A vacancy with 18 nuclei, in a field

An electron spin 1/2 has H = 200 Sᶻ + Σ A S·I (model values, MHz) with 3 × ¹¹B (I = 3/2, A = 60), 6 × ¹⁴N (I = 1, A = 12), 3 × ¹¹B (I = 3/2, A = 3) and 6 × ¹⁴N (I = 1, A = −24). Bound the lowest energy E at M = Sᶻ + Σ Iᶻ = −31/2, 1/2 and 21/2.

Bounds are rounded outwards (lower ones down, upper ones up), and the pieces' minima and the coefficients in Hψ/ψ are rounded down. Gains and percentages come from the printed bounds.

A star of bonds has no sign problem, so by Perron–Frobenius each group's total spin K is maximal in the lowest state, K = (9/2, 6, 9/2, 6). Give each a piece A S·K + βSᶻ − μm, with m = Sᶻ + Kᶻ. These sum to H − μM if Σβ = 200 + 3μ, and then E ≥ μM + the sum of their minima. Their lower Breit–Rabi levels are −A/4 − μm − ½√(A²(K+½)² + 2Aβm + β²), or AK/2 ± β/2 − μm in the stretched states m = ±(K+½). With μ = 0, β = (164, 28, 8, 0) gives E ≥ −236.143 − 54.391 − 11.716 − 72.000 = −374.25 at every M.

Barta's bound is E ≥ min Hψ/ψ for any ψ > 0, with the off-diagonal elements made negative. View a group as 2K qubits with n up, and take ψ = Π zⁿ. To the diagonal energy, flip-flops add −Σ|A|z(2K − n)/2 with the electron up, and −Σ|A|n/(2z) with it down.

M = −31/2. The basis state Sᶻ = −1/2, Kᶻ = (3/2, −6, −9/2, −6) gives E ≤ −(200 + 60×3/2 − 12×6 − 3×9/2 + 24×6)/2 = −174.25. With μ = −15 the minima are:
  A = 60, β = 163, at m = −1: −15 − 15 − ½√(300² − 19560 + 163²) ≥ −185.732
  A = 12, β = 87, at m = −11/2: −3 − 82.5 − ½√(78² − 11484 + 87²) ≥ −108.787
  A = 3, β = 0, at m = −5 (stretched): 6.75 + 0 − 75 ≥ −68.250
  A = −24, β = −95, at m = −13/2 (stretched): −72 + 47.5 − 97.5 ≥ −122.000
So E ≥ −185.732 − 108.787 − 68.250 − 122.000 + 232.5 = −252.269. With z = (0.99, 0.11, 0.026, 0.17), Hψ/ψ is at least:
  electron up, Σn = 5: −305.801 + 59.7n₁ + 6.66n₂ + 1.539n₃ − 9.96n₄, least at (0, 0, 0, 5): −355.601
  electron down, Σn = 6: 5.75 − 60.304n₁ − 60.546n₂ − 59.193n₃ − 58.589n₄, least at (0, 6, 0, 0): −357.526
So E ≥ −357.526 by Barta. Diagonalizing 140 states certifies [−244.549, −244.548], with ⟨Kᶻ⟩ ≈ (0.55, −5.70, −4.49, −5.57).

M = 1/2. The basis state Sᶻ = −1/2, Kᶻ = (9/2, 6, −7/2, −6) gives E ≤ −(200 + 60×9/2 + 12×6 − 3×7/2 + 24×6)/2 = −337.75. With μ = −2 the minima are:
  A = 60, β = 148, at m = 4: −15 + 8 − ½√(300² + 71040 + 148²) ≥ −220.860
  A = 12, β = 36, at m = 9/2: −3 + 9 − ½√(78² + 3888 + 36²) ≥ −47.076
  A = 3, β = 33, at m = −4: −0.75 − 8 − ½√(15² − 792 + 33²) ≥ −20.174
  A = −24, β = −23, at m = −11/2: 6 − 11 − ½√(156² − 6072 + 23²) ≥ −73.544
So E ≥ −220.860 − 47.076 − 20.174 − 73.544 − 1 = −362.654. With z = (1.3, 1.3, 8.4, 1), Hψ/ψ is at least:
  electron up, Σn = 21: −707.75 + 69n₁ + 13.8n₂ + 14.1n₃, least at (0, 9, 0, 12): −583.55
  electron down, Σn = 22: 5.75 − 53.077n₁ − 10.616n₂ − 1.679n₃, least at (9, 12, 1, 0): −601.014
So E ≥ −601.014 by Barta. Diagonalizing 1930 states certifies [−352.279, −352.278], with ⟨Kᶻ⟩ ≈ (4.41, 5.95, −3.47, −5.91).

M = 21/2. The basis state Sᶻ = −1/2, Kᶻ = (9/2, 6, 9/2, −4) gives E ≤ −(200 + 60×9/2 + 12×6 + 3×9/2 + 24×4)/2 = −325.75. With μ = 6 the minima are:
  A = 60, β = 79, at m = 4: −15 − 24 − ½√(300² + 37920 + 79²) ≥ −222.140
  A = 12, β = 8, at m = 11/2: −3 − 33 − ½√(78² + 1056 + 8²) ≥ −78.439
  A = 3, β = 4, at m = 4: −0.75 − 24 − ½√(15² + 96 + 4²) ≥ −33.929
  A = −24, β = 127, at m = −7/2: 6 + 21 − ½√(156² + 21336 + 127²) ≥ −97.300
So E ≥ −222.140 − 78.439 − 33.929 − 97.300 + 63 = −368.808. With z = (1.5, 4.1, 19, 3.6), Hψ/ψ is at least:
  electron up, Σn = 31: −1480.85 + 75n₁ + 30.6n₂ + 30n₃ + 31.2n₄, least at (0, 12, 9, 10): −531.65
  electron down, Σn = 32: 5.75 − 50n₁ − 7.464n₂ − 1.579n₃ + 8.666n₄, least at (9, 12, 9, 2): −530.697
So E ≥ −531.65 by Barta. Diagonalizing 640 states certifies [−347.41, −347.40], with ⟨Kᶻ⟩ ≈ (4.33, 5.95, 4.50, −3.82).

Each bound's distance from the upper end of E's enclosure, relative to that end's gain below the basis state. The last two bounds optimize a log ψ that is quadratic in the n's:
M | gain | pieces | Barta | quadratic, lower | quadratic, upper
−31/2 | 70.298 | 11% | 161% | −245.25 (1.0%) | −244.541 (<0.01%)
1/2 | 14.528 | 71% | 1712% | −364.17 (82%) | −352.219 (0.41%)
21/2 | 21.65 | 98.9% | 851% | −364.11 (77%) | −347.10 (1.4%)